Squares of differential operators for a quartic dispersion

(a) On the line, with p = −i d/dx, let H = p⁴ − (1/2)p² + 6x⁴. Enclose E₀, the infimum of ⟨H⟩.
(b) As in (a), with H = p⁴ − 3p² + 6x⁴.
(c) As in (a), with H = p⁴ − 4p² + 6x⁴.

Bounds are rounded outwards (lower ones down, upper ones up). Gaps and percentages come from the rounded numbers as printed.

(a) H is real, so take ψ real. Products are reduced by parts: ∫fψψ′ = −½∫f′ψ², ∫fψ′ψ″ = −½∫f′ψ′² and ∫fψψ″ = ∫(½f″ψ² − fψ′²).

The squares
  ‖ψ″ + (3/4)ψ‖² = ⟨p⁴ − (3/2)p² + 9/16⟩
  6‖x²ψ − (1/3)ψ‖² = ⟨6x⁴ − 4x² + 2/3⟩
  ‖ψ′ + 2xψ‖² = ⟨p² + 4x² − 2⟩
add up to ⟨H − 37/48⟩, so E₀ ≥ 37/48 > 0.77.

Mixing xψ′ into the squares does better:
  ‖ψ″ + (39/16)x²ψ + (35/16)xψ′ + (19/16)ψ‖² = ⟨p⁴ − (23/256)px²p − (73/16)p² + (1521/256)x⁴ − (2613/256)x² + 59/16⟩
  (15/256)‖x²ψ + (11/15)xψ′ − (7/5)ψ‖² = ⟨(121/3840)px²p + (15/256)x⁴ − (75/256)x² + 7/40⟩
  (7/120)‖xψ′ + (3/7)ψ‖² = ⟨(7/120)px²p − 1/70⟩
  (65/16)‖ψ′ + (8/5)xψ‖² = ⟨(65/16)p² + (52/5)x² − 13/2⟩
  (1/10)‖xψ‖² = ⟨(1/10)x²⟩
These add up to ⟨H − 297/112⟩, so E₀ ≥ 297/112 > 2.65.

The state e^(−3x²/4) has ⟨p⁴⟩ = 27/16, ⟨p²⟩ = 3/4 and ⟨x⁴⟩ = 1/3, so E₀ ≤ 27/16 − 3/8 + 2 = 53/16 < 3.32.

The state (1 − x²/5)e^(−x²/2) has ⟨p⁴⟩ = 537/332, ⟨p²⟩ = 127/166 and ⟨x⁴⟩ = 105/332, so E₀ ≤ 537/332 − 127/332 + 315/166 = 260/83 < 3.14.

So 2.65 ≤ E₀ ≤ 3.14, a gap of 16% of the height above the least value of H's Weyl symbol (3.08). Numerically (uncertified) E₀ ≈ 3.018. On the same scale the lower bounds 0.77 and 2.65 miss it by 73% and 12%, and the upper bounds 3.32 and 3.14 by 9.8% and 4.0%.

(b) The squares
  ‖ψ″ + (8/5)ψ‖² = ⟨p⁴ − (16/5)p² + 64/25⟩
  6‖x²ψ − (1/6)ψ‖² = ⟨6x⁴ − 2x² + 1/6⟩
  (1/5)‖ψ′ + 3xψ‖² = ⟨(1/5)p² + (9/5)x² − 3/5⟩
  (1/5)‖xψ‖² = ⟨(1/5)x²⟩
add up to ⟨H + 319/150⟩, so E₀ ≥ −319/150 > −2.13.

Mixing xψ′ into the squares does better:
  ‖ψ″ + (61/25)x²ψ + (11/5)xψ′ + (38/25)ψ‖² = ⟨p⁴ − (1/25)px²p − (131/25)p² + (3721/625)x⁴ − (5429/625)x² + 2404/625⟩
  (29/625)‖x²ψ + (20/29)xψ′ − (18/29)ψ‖² = ⟨(16/725)px²p + (29/625)x⁴ − (96/625)x² + 684/18125⟩
  (13/725)‖xψ′ − (3/13)ψ‖² = ⟨(13/725)px²p + 48/9425⟩
  (56/25)‖ψ′ + (111/56)xψ‖² = ⟨(56/25)p² + (12321/1400)x² − 111/25⟩
  (11/280)‖xψ‖² = ⟨(11/280)x²⟩
These add up to ⟨H − 179/325⟩, so E₀ ≥ 179/325 > 0.55.

The state e^(−x²) has ⟨p⁴⟩ = 3, ⟨p²⟩ = 1 and ⟨x⁴⟩ = 3/16, so E₀ ≤ 3 − 3 + 9/8 = 9/8 < 1.13.

The state (1 − x²/4)e^(−5x²/8) has ⟨p⁴⟩ = 13425/5312, ⟨p²⟩ = 635/664 and ⟨x⁴⟩ = 84/415, so E₀ ≤ 13425/5312 − 1905/664 + 504/415 = 23181/26560 < 0.88.

So 0.55 ≤ E₀ ≤ 0.88, a gap of 11% of the height above the least value of H's Weyl symbol (3.02). Numerically (uncertified) E₀ ≈ 0.765. On the same scale the lower bounds −2.13 and 0.55 miss it by 96% and 7.1%, and the upper bounds 1.13 and 0.88 by 12% and 3.8%.

(c) The squares
  ‖ψ″ + 2ψ‖² = ⟨p⁴ − 4p² + 4⟩
  6‖x²ψ‖² = ⟨6x⁴⟩
add up to ⟨H + 4⟩, so E₀ ≥ −4.

Mixing xψ′ into the squares does better:
  ‖ψ″ + (39/16)x²ψ + (35/16)xψ′ + (27/16)ψ‖² = ⟨p⁴ − (23/256)px²p − (89/16)p² + (1521/256)x⁴ − (1989/256)x² + 129/32⟩
  (15/256)‖x²ψ + (11/15)xψ′ + (1/5)ψ‖² = ⟨(121/3840)px²p + (15/256)x⁴ − (27/256)x² − 1/160⟩
  (7/120)‖xψ′ + (6/7)ψ‖² = ⟨(7/120)px²p − 1/140⟩
  (25/16)‖ψ′ + (56/25)xψ‖² = ⟨(25/16)p² + (196/25)x² − 7/2⟩
  (7/200)‖xψ‖² = ⟨(7/200)x²⟩
These add up to ⟨H + 29/56⟩, so E₀ ≥ −29/56 > −0.52.

The state e^(−x²) has ⟨p⁴⟩ = 3, ⟨p²⟩ = 1 and ⟨x⁴⟩ = 3/16, so E₀ ≤ 3 − 4 + 9/8 = 1/8 < 0.13.

The state (1 − x²/3)e^(−2x²/3) has ⟨p⁴⟩ = 524/153, ⟨p²⟩ = 58/51 and ⟨x⁴⟩ = 171/1088, so E₀ ≤ 524/153 − 232/51 + 513/544 = −887/4896 < −0.18.

So −0.52 ≤ E₀ ≤ −0.18, a gap of 9.2% of the height above the least value of H's Weyl symbol (3.71). Numerically (uncertified) E₀ ≈ −0.289. On the same scale the lower bounds −4.00 and −0.52 miss it by 100% and 6.2%, and the upper bounds 0.13 and −0.18 by 11% and 2.9%.